The terms of spin 0 of g⁴ with Coulomb repulsion in a trap: a test of Hund's first rule by pair counting

Four electrons occupy the 18 states of one l = 4 shell, without spin–orbit coupling. With n_λ the number of pairs of orbital angular momentum λ,
H = 100 n₀ + 37 n₁ + 25 n₂ − 2 n₃ − 5 n₄ − 21 n₅ − 14 n₆ − 21 n₇ + 26 n₈,
scaled and rounded from Coulomb repulsion between nodeless oscillator orbitals, less its monopole part. Bound E, the lowest of the 42 terms of spin 0, and compare it with the term that Hund's rules pick.

Bounds are rounded outwards (lower ones down, upper ones up), and the distance to Hund's term up. Gaps and percentages come from the printed numbers.

Hund's term ⁵N occurs once and contains the determinant with m = 4, 3, 2, 1 up. That has n₃ = 50/99, n₅ ≈ 1.68 and n₇ ≈ 3.81, so, from the unrounded numbers, E(⁵N) ≈ −116.404. Likewise m = 4, 3 up and m = 4, 3 down is a ¹T state with n₆ = 7/15, n₇ = 3 and n₈ = 38/15, so E ≤ −3.6.

Minimizing ⟨H⟩ over mean n_λ ≥ 0, under conditions that every state obeys, bounds E from below. Of the 6 pairs, spin 0 makes Y = n₁ + n₃ + n₅ + n₇ = S(S + 1)/2 + 3·4·2/8 = 3 triplets. So E ≥ −105.0, at n₅ = 3 and n₆ = 3. The squares of the charge and spin multipoles of rank k ≤ 8 can't be negative: G_k = 4 + 2 Σ R_k n_λ ≥ 0 and G′_k = 12 + 2 (Σ_(λ odd) − 3 Σ_(λ even)) R_k n_λ ≥ 0, with the 6j symbol R_k = 9(−1)^λ{4 4 λ; 4 4 k}. With v particles unpaired (the seniority), the quasi-spin Casimir gives n₀ = (4 − v)(16 − v)/36. The levels divide into 1 with v = 0, 4 with v = 2 and 37 with v = 4, so n₀ ≤ 16/9.

Each step imposes the violated condition that raises the bound most. Bounds come from the unrounded minima.
1. G₂ = 4 + (1540 n₀ + 1309 n₁ + 883 n₂ + 334 n₃ − 230 n₄ − 665 n₅ − 791 n₆ − 392 n₇ + 784 n₈)/770 is −92/55 there. Imposing G₂ ≥ 0 gives E ≥ −97.5, at n₄ ≈ 0.836, n₆ ≈ 2.16 and n₇ = 3.
Now all 17 hold. The linear program's multipliers give a certificate, in which no term after the first is negative in this sector. Using Σ n_λ = 6,
H = −18228/187 + (14325/187) n₀ + (5743/187) n₁ + (2271/187) n₂ + (125/17) n₃ + (819/187) n₅ + (2755/187) n₈ + (210/17) G₂ − (2506/187) (Y − 3) ≥ −18228/187.

The best S = 0 vector in 104 determinants, with n_λ ≈ 0.001, 0.04, 0.35, 0.21, 1.10, 0.55, 1.53, 2.20, 0.02, gives E ≤ −74.3. Its excess of 23.2 over −97.5 comes from the certificate's terms (multiplier times value in the unrounded state), led by (210/17)·1.08 for G₂ (58%), (2271/187)·0.345 for n₂ (18%), (819/187)·0.555 for n₅ (10%), (125/17)·0.206 for n₃ (7%) and (5743/187)·0.0432 for n₁ (6%). The linear program (2 ms) leaves a gap of 55% of 42.2, that vector's distance to ⁵N. For O cubic in the fermion operators, O†O + OO† ≥ 0 has no three-body part. These T1 and T2 conditions (0.1 s) raise the bound to −89.5 (gap 36%).
So 26.9 ≤ E − E(⁵N) ≤ 42.2, with the lower bound from the run with T1 and T2, whose own certificate isn't printed. The terms of spin 0 obey Hund's first rule, as the sum rules already show.

Lower and upper bounds on the lowest term of each spin, measured from ⁵N:
S | how many | linear program | + T1, T2 | at most
2 | 12 | −9.6 | −5.4 | 0.0
1 | 50 | 6.5 | 14.9 | 25.8
0 | 42 | 18.9 | 26.9 | 42.2
The ground state has S = 2, and a change of spin costs at least 14.9.